Dicke model of 50 + 20 qubits

Qubits with Pauli matrices X, Y, Z form groups of N = 50 and 20, and Σₛ sums over group s. They couple to an untruncated mode through q = a + a† and yₛ = ΣₛXᵢ/√Nₛ. In units of a's quantum,
H = a†a + 0.5Σ₁Zᵢ + 0.75Σ₂Zᵢ + 0.3qy₁ + 0.5qy₂.
Enclose the ground energy E over all spin sectors, and ⟨q²⟩.

Bounds are rounded outwards (lower ones down, upper ones up), and product states' energies are rounded up. Gaps come from the printed numbers.

With |A|² = A†A, a†a = |a − a†|²/4 + q²/4 − 1/2, so the commuting coordinates x = (q, y₁, y₂) have the potential xᵀKx/4, with K = [1, 0.6, 1; 0.6, 0, 0; 1, 0, 0]. The qubits' splittings are Δ = 1, 1.5. If each group were an oscillator (Holstein–Primakoff), the squared frequencies would be the eigenvalues of diag(1, 1, 1.5)(K + diag(0, 1, 1.5)), so z³ − 4.25z² + 3.64z + 0.06 = 0 and z ≈ −0.0162, 1.22, 3.05. A negative root means that ⟨X⟩ = 0 is unstable at large N, so there is no estimate. A product state with ⟨X⟩ = 0.15, 0.258, and each mode in its best Gaussian state, gives E ≤ −40.010. Ritz's method on 7936 permutation-symmetric states about ⟨X⟩ = 0 gives E ≤ −40.280, a gain of C ≈ 0.270.

From below, subtract |A|²/4 for one operator A on each mode and each qubit, as if the ground state were a Gaussian in x.
For a: A = (a − a†) + 0.689q + 0.424y₁ + 0.524y₂. Its commutator leaves (0.689 − 1)/2 = −0.1555.
For a qubit of group 1: A = −icY + 1.011(X − y₁/√50) + (0.414q + 0.909y₁ − 0.099y₂)/√50. Its own X has the weight 1.011 + (0.909 − 1.011)/50 = 1.00896, so c = 1/1.00896 ≈ 0.99112 makes the commutator supply 0.5Z. In the sum over the group, Σ(X − y/√N)² = N − y² and its cross terms cancel, so the group costs 50(c² + 1.011²)/4 ≤ 25.056.
For a qubit of group 2: A = −icY + 1.263(X − y₂/√20) + (0.594q − 0.115y₁ + 1.144y₂)/√20. Its own X has the weight 1.263 + (1.144 − 1.263)/20 = 1.25705, so c = 1.5/1.25705 ≈ 1.1933, and the cost is 20(c² + 1.263²)/4 ≤ 15.096.
Let W's rows be the linear forms in x that end each A. What is left of K is
K + diag(0, 1.011², 1.263²) − WᵀW = [0.001047, −0.000152, 0.000414; −0.000152, 0.002839, −0.000625; 0.000414, −0.000625, 0.002056].
That is positive semidefinite, with the nonzero pivots 0.0010, 0.0028, 0.0018, so E ≥ −0.1555 − 25.056 − 15.096 = −40.3075.

With more digits, and with parts of W left out:
restriction | lower bound | gap/C | time
no x in the mode's A (adiabatic) | −40.511 | 0.86 | 20 ms
W diagonal | −41.495 | 4.5 | 20 ms
no q in the qubits' A | −40.569 | 1.1 | 20 ms
no y in the mode's A | −40.462 | 0.67 | 20 ms
no restriction | −40.303 | 0.085 | 10 ms

Re-optimized squares give H + 0.05q² ≥ −40.15 and H − 0.01q² ≥ −40.379. Subtracting E ≤ −40.28 and dividing shows 2.6 ≤ ⟨q²⟩ ≤ 9.9 in the ground state, where a's vacuum has 1.

With one thing changed, and C taken afresh in each row:
change | product state's ⟨X⟩ | its energy | oscillator estimate | E | gap/C
mode–qubit couplings × 0.25 | 0, 0 | −40.0000000 | −40.0092488 | [−40.0092468, −40.0092452] | 1.7e-4
× 0.5 | 0, 0 | −40.000000 | −40.039593 | [−40.039545, −40.039518] | 6.8e-4
× 0.75 | 0, 0 | −40.00000 | −40.10336 | [−40.10291, −40.10259] | 0.0031
× 1.5 | 0.826, 0.932 | −52.641 | unstable | [−52.848, −52.681] | 4.2
× 2 | 0.943, 0.981 | −81.588 | unstable | [−81.723, −81.603] | 8.0
each N × 4 | 0.15, 0.258 | −160.042 | unstable | [−160.356, −160.322] | 0.12
each N × 20 | 0.15, 0.258 | −800.210 | unstable | [−800.533, −800.460] | 0.29